Counting the levels of a hybrid string potential for bottom–charm mesons

In the continuum in three dimensions, H = −0.4∇² + V(r), in GeV and GeV⁻¹, for a reduced mass of 1.25, with V(r) = √(1.25 + 0.04r²) + 0.05/r. For E = 2.6, 2.3 and 1.9, limit the number N(ℓ) of levels below E with angular momentum ℓ, and the total Σ(2ℓ + 1)N(ℓ).

Limits and their constants are rounded outwards to the digits shown (lower ones down, upper ones up), before being turned into whole counts. The tables' limits and the percentages come from the printed numbers.

In t = ln r, N(ℓ) counts the levels of −d²/dt² − q below −λ², where λ = ℓ + ½ and q = r²(E − V)/0.4. At E = 2.6, q = −0.125r(1 − 52r + 2r√(125 + 4r²)), which peaks at r ≈ 8.0 and vanishes at 0.0337 and 11.7. As q ≤ 102.71 ≤ 10.5², only ℓ ≤ 9 can count (Hardy). Each nodal interval needs its own share of ∫q₊^p dt, where q₊ = max(q, 0) (Bargmann for p = 1, otherwise Glaser–Martin–Grosse–Thirring):
∫q₊ dt ≈ 109.17, times 1/2, gives N ≤ 54.59/λ
∫q₊² dt ≈ 7570.7, times 3/16, gives N ≤ 1420/λ³
∫q₊⁴ dt ≈ 5.5170×10⁷, times 945/8192, gives N ≤ 6365000/λ⁷
Solvable wells in t, with y ∝ r^b, give both limits. Morse's c + A(2y − y²) has ⌈(√A − √(λ² − c))/|b| − ½⌉ levels. A negative count means none. Interval arithmetic proves:
(a) Aimed at ℓ = 0, y = (r/8)² allows q ≥ −0.01 + 100(2y − y²), so N ≥ ⌈4.500 − √(λ² + 0.01)/2⌉.
(b) Aimed at ℓ = 6, y = (r/8)^(3/2) allows q ≤ 2.72 + 100(2y − y²), so N ≤ ⌈37/6 − 2√(λ² − 2.72)/3⌉ for λ² > 2.72.
(c) Aimed at ℓ = 0, y = (r/7.5)^(3/2) allows q ≤ 110(2y − y²), so N ≤ ⌈6.493 − 2λ/3⌉.
The table has the three integral limits that depend on λ, which are to be rounded down, and the lettered ones, which are to be rounded up. Then come the range that all the limits prove, and the true N from a validated node count.
ℓ | p=1 | p=2 | p=4 | (a) | (b) | (c) | proved | N
0 | 109.2 | 11400 | 815000000 | 4.24 | none | 6.16 | 5–7 | 5
1 | 36.4 | 421 | 373000 | 3.74 | none | 5.50 | 4–6 | 5
2 | 21.9 | 90.9 | 10500 | 3.24 | 4.92 | 4.83 | 4–5 | 4
3 | 15.6 | 33.2 | 990 | 2.74 | 4.11 | 4.16 | 3–5 | 4
4 | 12.2 | 15.6 | 171 | 2.24 | 3.38 | 3.50 | 3–4 | 3
5 | 9.93 | 8.54 | 41.9 | 1.74 | 2.67 | 2.83 | 2–3 | 2
6 | 8.40 | 5.18 | 12.99 | 1.24 | 1.98 | 2.16 | 2 | 2
7 | 7.28 | 3.37 | 4.77 | 0.74 | 1.29 | 1.50 | 1–2 | 1
8 | 6.43 | 2.32 | 1.99 | 0.24 | 0.61 | 0.83 | 1 | 1
9 | 5.75 | 1.66 | 0.92 | −0.26 | −0.07 | 0.16 | 0 | 0
The total, 175, is bracketed by 5 + 12 + 20 + 21 + 27 + 22 + 26 + 15 + 17 = 165 and 7 + 18 + 25 + 35 + 36 + 33 + 26 + 30 + 17 = 227. For ℓ ≤ 9, Bargmann alone allows 1040, and all the integrals 750. Numerically, as λ rises from ½, N drops at λ ≈ 1.60, 3.56, 5.48, 7.36 and 9.22. These have Σλ ≈ 27.22 and Σλ³ ≈ 1396, which are 50% and 98% of their Lieb–Thirring limits, 54.59 and 1420.

At E = 2.3, q = −0.125r(1 − 46r + 2r√(125 + 4r²)), which peaks at r ≈ 6.8 and vanishes at 0.0423 and 10.0. As q ≤ 61.52 ≤ 8.5², only ℓ ≤ 7 can count. The integrals are about 64.759, 2688.4 and 7025500, so N ≤ 32.38/λ, 504.1/λ³ and 810500/λ⁷.
(a) Aimed at ℓ = 0, y = (r/6.8)² allows q ≥ −0.02 + 61(2y − y²), so N ≥ ⌈3.405 − √(λ² + 0.02)/2⌉.
(b) Aimed at ℓ = 0, y = (r/6.8)^(3/2) allows q ≤ 63(2y − y²), so N ≤ ⌈4.792 − 2λ/3⌉.
ℓ | p=1 | p=2 | p=4 | (a) | (b) | proved | N
0 | 64.8 | 4040 | 104000000 | 3.14 | 4.46 | 4–5 | 4
1 | 21.6 | 150 | 47500 | 2.65 | 3.80 | 3–4 | 3
2 | 12.96 | 32.3 | 1330 | 2.15 | 3.13 | 3–4 | 3
3 | 9.26 | 11.8 | 126 | 1.65 | 2.46 | 2–3 | 2
4 | 7.20 | 5.54 | 21.7 | 1.15 | 1.80 | 2 | 2
5 | 5.89 | 3.03 | 5.33 | 0.65 | 1.13 | 1–2 | 1
6 | 4.99 | 1.84 | 1.66 | 0.15 | 0.46 | 1 | 1
7 | 4.32 | 1.20 | 0.61 | −0.35 | −0.20 | 0 | 0
The total, 84, is bracketed by 4 + 9 + 15 + 14 + 18 + 11 + 13 = 84 and 5 + 12 + 20 + 21 + 18 + 22 + 13 = 111.

At E = 1.9, q = −0.125r(1 − 38r + 2r√(125 + 4r²)), which peaks at r ≈ 5.3 and vanishes at 0.0639 and 7.64. As q ≤ 24.58 ≤ 5.5², only ℓ ≤ 4 can count. The integrals are about 25.391, 420.962 and 175480, so N ≤ 12.70/λ, 78.94/λ³ and 20250/λ⁷.
(a) Aimed at ℓ = 0, y = (r/5.3)² allows q ≥ −0.02 + 24(2y − y²), so N ≥ ⌈1.949 − √(λ² + 0.02)/2⌉.
(b) Aimed at ℓ = 0, y = (r/5.3)^(3/2) allows q ≤ 25(2y − y²), so N ≤ ⌈17/6 − 2λ/3⌉.
ℓ | p=1 | p=2 | p=4 | (a) | (b) | proved | N
0 | 25.4 | 632 | 2600000 | 1.68 | 2.50 | 2–3 | 2
1 | 8.47 | 23.4 | 1190 | 1.19 | 1.84 | 2 | 2
2 | 5.08 | 5.06 | 33.2 | 0.69 | 1.17 | 1–2 | 1
3 | 3.63 | 1.85 | 3.15 | 0.19 | 0.50 | 1 | 1
4 | 2.83 | 0.87 | 0.55 | −0.31 | −0.16 | 0 | 0
The total, 20, is bracketed by 2 + 6 + 5 + 7 = 20 and 3 + 6 + 10 + 7 = 26.